Bounds on the lowest ²Σ⁺ and ⁴Σ⁺ levels of LiHeH₂⁴⁺ (line with spacings R, 2R and R, R = 1.25 bohr)

Three electrons move in the continuum around fixed nuclei: Li, H(1), He and H(2) lie on a line in that order, with spacings R, 2R and R, where R = 1.25. In atomic units Ĥ = h₁ + h₂ + h₃ + 1/r₁₂ + 1/r₁₃ + 1/r₂₃, with h = −∇²/2 − 3/r_Li − 1/r_H(1) − 2/r_He − 1/r_H(2). Energies omit the nuclear repulsion, 2/1.25 + 3/1.25 + 2/2.5 + 1/3.75 + 6/3.75 + 3/5 ≈ 7.267. The point group is C∞v, of whose rotations about the z axis only multiples of 45° are used to sort the states. In each of the sectors ²Σ⁺ (totally symmetric) and ⁴Σ⁺, the levels are E₀ ≤ E₁ ≤ …, with each multiplet counted once. Enclose E₀.

Bounds are rounded outwards (lower ones and ρ down, upper ones up). Percentage gaps come from the printed numbers.

The simplest bound unites the centres. With the hydrogen-like g_A = −∇²/2 − 7/r_A, h = (3/7)g_Li + (1/7)g_H(1) + (2/7)g_He + (1/7)g_H(2), so dropping the repulsion and filling each g's shells gives at least −55.125 for doublets (1s² 2s) and −36.75 for quartets (1s 2s 2p). The states of h below −1.09 are counted by the eigenvalues above 1 of its Birman–Schwinger kernel. Expanding that in 2024 Sturmians, with a bound on the rest, shows that eigenvalue number 30 is at most 0.982, so there are only 29: 11×σ + 6×π + 2×δ + φ. Gaussian orbitals |i⟩ approximate those, and 4×σ + π more allow for correlation. Bounds on their residuals prove h ≥ Σ eᵢ|i⟩⟨i| − 1.09(1 − P), where P projects on all 35. These are the main ones used below, with their radius about the centre of charge, their mean inverse distance from each kind of centre (which shows where they sit) and their e:

orbital | √⟨r²⟩ | ⟨1/r_Li⟩ | ⟨1/r_H(1)⟩ | ⟨1/r_He⟩ | ⟨1/r_H(2)⟩ | e
1σ | 2.00 | 2.98 | 0.84 | 0.27 | 0.20 | −6.065
2σ | 2.01 | 0.27 | 0.40 | 2.00 | 0.84 | −4.022
3σ | 1.40 | 0.87 | 1.43 | 0.43 | 0.29 | −3.281
1π | 2.17 | 0.78 | 0.69 | 0.31 | 0.22 | −2.504
4σ | 2.7 | 0.35 | 0.46 | 0.75 | 1.04 | −2.377
5σ | 3.0 | 0.76 | 0.49 | 0.29 | 0.25 | −2.196
6σ | 2.6 | 0.45 | 0.47 | 0.73 | 0.48 | −1.954
1δ | 2.8 | 0.40 | 0.43 | 0.31 | 0.24 | −1.597
1φ | 3.8 | 0.27 | 0.30 | 0.26 | 0.22 | −1.123

Without repulsion a configuration has its bare energy, the sum of its e. Bazley's projection restores part of the repulsion: by Cauchy–Schwarz, 1/r₁₂ is at least the operator that is (Q r₁₂ Q)⁻¹ on a set Q of orbital pairs and 0 elsewhere. One use of it is to split Ĥ into pairs, as half the sum of hᵢ + hⱼ + 2/rᵢⱼ. Each term is then above −9.554 (³Σ⁺) as a triplet and −9.554 (¹Σ⁺) as a singlet. That gives (3/4)(−9.554 − 9.554) ≥ −14.331 for doublets, which have on average 3/2 pairs of each kind, and (3/2)(−9.554) ≥ −14.331 for quartets, whose three pairs are all triplets. With the three projected repulsions kept together, a state with an electron outside P is only known to lie above the other two electrons' bound plus that electron's −1.09. That is a ceiling on the bounds, at −10.572 − 1.09 = −11.662 for doublets and −9.819 − 1.09 = −10.909 for quartets. With all pairs in Q, the sectors with the lowest bounds are:

sector | lowest configuration | bare | configurations | E₀ ≥
²Σ⁺ | (1σ)² 2σ | −6.065 − 6.065 − 4.022 = −16.152 | 2058 | −14.056
²Π | (1σ)² 1π | −6.065 − 6.065 − 2.504 = −14.634 | 2532 | −12.153
²Δ | (1σ)² 1δ | −6.065 − 6.065 − 1.597 = −13.727 | 1676 | ceiling
²Φ | (1σ)² 1φ | −6.065 − 6.065 − 1.123 = −13.253 | 1036 | ceiling
⁴Σ⁺ | 1σ 2σ 3σ | −6.065 − 4.022 − 3.281 = −13.368 | 841 | −12.056
⁴Π | 1σ 2σ 1π | −6.065 − 4.022 − 2.504 = −12.591 | 1180 | −11.392
⁴Δ | 1σ 2σ 1δ | −6.065 − 4.022 − 1.597 = −11.684 | 760 | ceiling
⁴Φ | 1σ 2σ 1φ | −6.065 − 4.022 − 1.123 = −11.210 | 468 | ceiling
⁴Σ⁻ | 1σ (1π)² | −6.065 − 2.504 − 2.504 = −11.073 | 536 | ceiling

The next bare energies in ²Σ⁺ are (1σ)² 3σ at −15.411, (1σ)² 4σ at −14.507 and (1σ)² 5σ at −14.326. The next bare energies in ⁴Σ⁺ are 1σ 2σ 4σ at −12.464, 1σ 2σ 5σ at −12.283 and 1σ 2σ 6σ at −12.041. With Q limited to pairs of the lowest orbitals (23 s in all), the ceiling and the first two levels' bounds are:

orbitals | ²Σ⁺ ceiling | E₀ ≥ | E₁ ≥ | ⁴Σ⁺ ceiling | E₀ ≥ | E₁ ≥
2 | −11.862 | −14.271 | −14.054 | −10.916 | −13.108 | −12.204
3 | −11.838 | −14.240 | −13.126 | −10.913 | −12.201 | −12.153
5 | −11.835 | −14.236 | −13.123 | −10.913 | −12.201 | −12.153
7 | −11.814 | −14.211 | −12.814 | −10.910 | −12.114 | −11.775
11 | −11.800 | −14.197 | −12.795 | −10.910 | −12.092 | −11.383
18 | −11.793 | −14.190 | −12.784 | −10.910 | −12.084 | −11.374
29 | −11.785 | −14.181 | −12.775 | −10.910 | −12.081 | −11.363
32 | −11.751 | −14.147 | −12.739 | −10.909 | −12.075 | −11.360
35 | −11.662 | −14.056 | −12.636 | −10.909 | −12.056 | −11.346

For a normalized ψ of K symmetrized correlated Gaussians, λ = ⟨Ĥ⟩ is an upper bound and r = (Ĥ − λ)ψ is the residual. If λ < ρ ≤ E₁, then (Ĥ − E₀)(Ĥ − ρ) ≥ 0, which gives Temple's E₀ ≥ λ − ‖r‖²/(ρ − λ). Even with half its kinetic energy, h is certified to stay above −13. So with T the electrons' kinetic energy and any s > 0, Ĥ + c ≥ (T + s)/2 for c = 39 + s/2. Dividing the product by Ĥ + c discounts the residual's short wavelengths, and gives the weighted bound E₀ ≥ λ − μ(ρ + c)/(ρ − λ) for a certified μ ≥ 2⟨r|(T + s)⁻¹|r⟩. Both norms are rounded up far enough to cover the rounding of λ.

²Σ⁺ has ρ = −12.636, s = 10 and c = 44:

K | λ | ‖r‖² | μ | Temple's bound | weighted bound | seconds
4 | −13.692 | 30.2 | 0.262 | −42.3 | −21.474 | 0.08
8 | −13.800 | 22.8 | 0.110 | −33.4 | −16.764 | 0.2
16 | −13.853 | 16.2 | 0.0462 | −27.2 | −15.044 | 0.5
32 | −13.873 | 8.77 | 0.0137 | −20.97 | −14.221 | 1.4
64 | −13.8788 | 4.76 | 0.00337 | −17.71 | −13.9639 | 5.4
128 | −13.8801 | 2.42 | 0.000627 | −15.83 | −13.8960 | 23
256 | −13.88037 | 1.06 | 0.000111 | −14.733 | −13.88317 | 92

In the last row ρ − λ = 1.24437, so the weighted bound subtracts 0.000111·31.364/1.24437 ≤ 0.00280.

⁴Σ⁺ has ρ = −11.346, s = 10 and c = 44:

K | λ | ‖r‖² | μ | Temple's bound | weighted bound | seconds
4 | −11.755 | 22.7 | 0.245 | −67.3 | −31.316 | 0.1
8 | −11.887 | 17.2 | 0.121 | −43.7 | −19.191 | 0.2
16 | −11.965 | 12.7 | 0.0619 | −32.5 | −15.231 | 0.5
32 | −11.994 | 9.58 | 0.0263 | −26.8 | −13.320 | 1.7
64 | −12.006 | 5.43 | 0.00814 | −20.24 | −12.409 | 5.8
128 | −12.010 | 2.89 | 0.00205 | −16.37 | −12.111 | 22
256 | −12.0109 | 1.41 | 0.000419 | −14.14 | −12.0315 | 91

In the last row ρ − λ = 0.6649, so the weighted bound subtracts 0.000419·32.654/0.6649 ≤ 0.0206.

Here are the lower bounds together. In brackets is each one's gap to the best upper bound, relative to the ionization energy (the ion's ground energy, from a separate trial function, less this level's upper bound: −10.414 + 13.880 = 3.466 for ²Σ⁺) and the mean electron repulsion (1.297 for ⁴Σ⁺).

method | ²Σ⁺ | ⁴Σ⁺
united centres | −55.125 (1190%) | −36.75 (1907%)
bare | −16.152 (66%) | −13.368 (105%)
pairs | −14.331 (13%) | −14.331 (179%)
Bazley, 35 orbitals | −14.056 (5.1%) | −12.056 (3.5%)
Temple | −14.733 (25%) | −14.14 (164%)
weighted | −13.88317 (0.081%) | −12.0315 (1.6%)
E₀ ∈ | [−13.88317, −13.88037] | [−12.0315, −12.0109]

⁴Σ⁺ − ²Σ⁺ is in [1.84887, 1.87227], and the first row whose bound on ⁴Σ⁺ proves that order is "bare". Adding at least 7.266 for the centres puts ²Σ⁺ above −6.618, at least 2.604 above separated ground-state Li⁺ + He⁺ + H⁺ + H⁺ (at most −(3 − 5/16)² − 2 ≤ −9.222, by a screened 1s² trial function). Adding at least 7.266 for the centres puts ⁴Σ⁺ above −4.766, at least 2.234 above separated ground-state Li²⁺ + He⁺ + H + H⁺ (−9/2 − 2 − 1/2 = −7). The lowest doublet is ²Σ⁺, as the same methods give ²Π ≥ −12.153 and at least −11.662 in every other sector. The lowest quartet is ⁴Σ⁺, as the same methods give ⁴Π ≥ −11.392 and at least −10.909 in every other sector. The last trial functions have these means, which are not bounds (Σ runs over the electrons or their pairs, and equivalent centres are averaged):

state | kinetic energy | r₁₂ | Σ1/rᵢⱼ | Σ1/r_Li | Σ1/r_H(1) | Σ1/r_He | Σ1/r_H(2)
²Σ⁺ | 9.242 | 2.87 | 2.081 | 5.575 | 2.109 | 2.543 | 1.283
⁴Σ⁺ | 7.989 | 2.86 | 1.297 | 4.004 | 2.540 | 2.678 | 1.390